Frustrating spins 1 on a 7-site fragment of the face-centred cubic lattice

All 7 sites have spin s = 1. H = Σ J Sᵢ·Sⱼ over 11 bonds:
J = 1 on 1–3, 2–4, 3–5, 4–5, 5–6, 5–7
J = x on 1–2, 3–4, 3–6, 4–7, 6–7
As x rises from 0, bound the first point x* at which the ground state's total spin changes.

Bounds are rounded outwards (lower ones down, upper ones up), and the intercepts and slopes of the states' lines are rounded up. Percentages come from the printed bounds.

Write H = A + xB. For x ≤ 0, Lieb–Mattis applies to the sublattices {1,2,5} and {3,4,6,7}, of spins 3×1 = 3 and 4×1 = 4, so S = 1. Let E be the lowest energy with S = 1, and F that of the other 7 sectors. Certified diagonalization (<0.1 s) gives, at x = 0:
S | multiplets | energy ≥ | slope ⟨B⟩ ≤
0 | 36 | −7.248 | 1.068
1 | 91 | −8.177 | 3.779
2 | 105 | −7.592 | 4.022
3 | 84 | −6.696 | 3.882
4 | 49 | −5.148 | 4.654
The 3 sectors left out have energy ≥ −3.238.

Split B into solvable pieces, with S(…) summing spins:
  S(3,7)·S(4,6) ≥ −2×(2 + 1) = −6
  S₁·S₂ ≥ −1×(1 + 1) = −2
So B ≥ −6 − 2 = −8. By Weyl, F ≥ −7.592 − 8x while E's state at x = 0 gives E ≤ −8.176 + 3.779x, so x* ≥ 0.584/11.779 ≥ 0.0495.

E and F are concave, so they lie above their chords and below their states' lines ⟨A⟩ + x⟨B⟩. The spin holds while one of E's lines is under F's chords, and has changed once one of F's lines is under E's chords. A coarse scan first finds the spin changed at x = 0.5, so start there.
x = 0.5: E ≥ −7.701 with line −6.359 − 2.682x, and F ≥ −7.961 (S = 0) with line −5.815 − 4.29x.
  −8.176 + 3.779x minus F's chord is −0.584 at 0 and 1.6745 at 0.5, so x* ≥ 0.5×0.584/2.2585 ≥ 0.12.
  −5.815 − 4.29x minus E's chord is 2.362 at 0 and −0.259 at 0.5, so x* ≤ 0.5×2.362/2.621 ≤ 0.46.
x = 0.3: E ≥ −7.432 with line −7.543 + 0.377x, and F ≥ −7.308 (S = 0) with line −6.712 − 1.981x.
  [0, 0.3] is safe: at worst, where two of E's lines meet at 0.633/3.402, −7.472 < −7.416.
  −7.543 + 0.377x minus F's chord is −0.1219 at 0.3 and 0.6065 at 0.5, so x* ≥ 0.3 + 0.2×0.1219/0.7284 ≥ 0.333.
  −5.815 − 4.29x minus E's chord is 0.33 at 0.3 and −0.259 at 0.5, so x* ≤ 0.3 + 0.2×0.33/0.589 ≤ 0.413.
x = 0.35: E ≥ −7.437 with line −7.23 − 0.588x, and F ≥ −7.425 (S = 0) with line −6.48 − 2.695x.
  [0.3, 0.35] is safe: at worst, at 0.35, −7.435 < −7.425.
  −7.23 − 0.588x minus F's chord is −0.0108 at 0.35 and 0.437 at 0.5, so x* ≥ 0.35 + 0.15×0.0108/0.4478 ≥ 0.353.
  −6.48 − 2.695x minus E's chord is 0.01375 at 0.35 and −0.1265 at 0.5, so x* ≤ 0.35 + 0.15×0.01375/0.14025 ≤ 0.365.
x = 0.37: E ≥ −7.452 with line −7.0992 − 0.9531x, and F ≥ −7.4808 (S = 0) with line −6.3842 − 2.9634x.
  −7.23 − 0.588x minus F's chord is −0.0108 at 0.35 and 0.03324 at 0.37, so x* ≥ 0.35 + 0.02×0.0108/0.04404 ≥ 0.3549.
  −6.3842 − 2.9634x minus E's chord is 0.01561 at 0.35 and −0.028658 at 0.37, so x* ≤ 0.35 + 0.02×0.01561/0.044268 ≤ 0.3571.
x = 0.356: E ≥ −7.4404 with line −7.191 − 0.7003x, and F ≥ −7.4406 (S = 0) with line −6.4518 − 2.7771x.
  −7.191 − 0.7003x minus F's chord is −0.011105 at 0.35 and 0.0002932 at 0.356, so x* ≥ 0.35 + 0.006×0.011105/0.0113982 ≥ 0.3558.
  −6.4518 − 2.7771x minus E's chord is 0.013215 at 0.35 and −0.0000476 at 0.356, so x* ≤ 0.35 + 0.006×0.013215/0.0132626 ≤ 0.3560.

So 0.3558 ≤ x* ≤ 0.3560. The width is 0.056% of the lower end, and Weyl's bound reached 14% of that end. To first order in x, S = 0 would cross at (−7.248 + 8.177)/(3.779 − 1.068) ≈ 0.343. Classical spins start to cant near 0.160. Further diagonalization finds a ground state with S = 0 at x = 0.357, 0.5, 1 and 1.5; S = 1 at x = 2, 3, 5 and 10.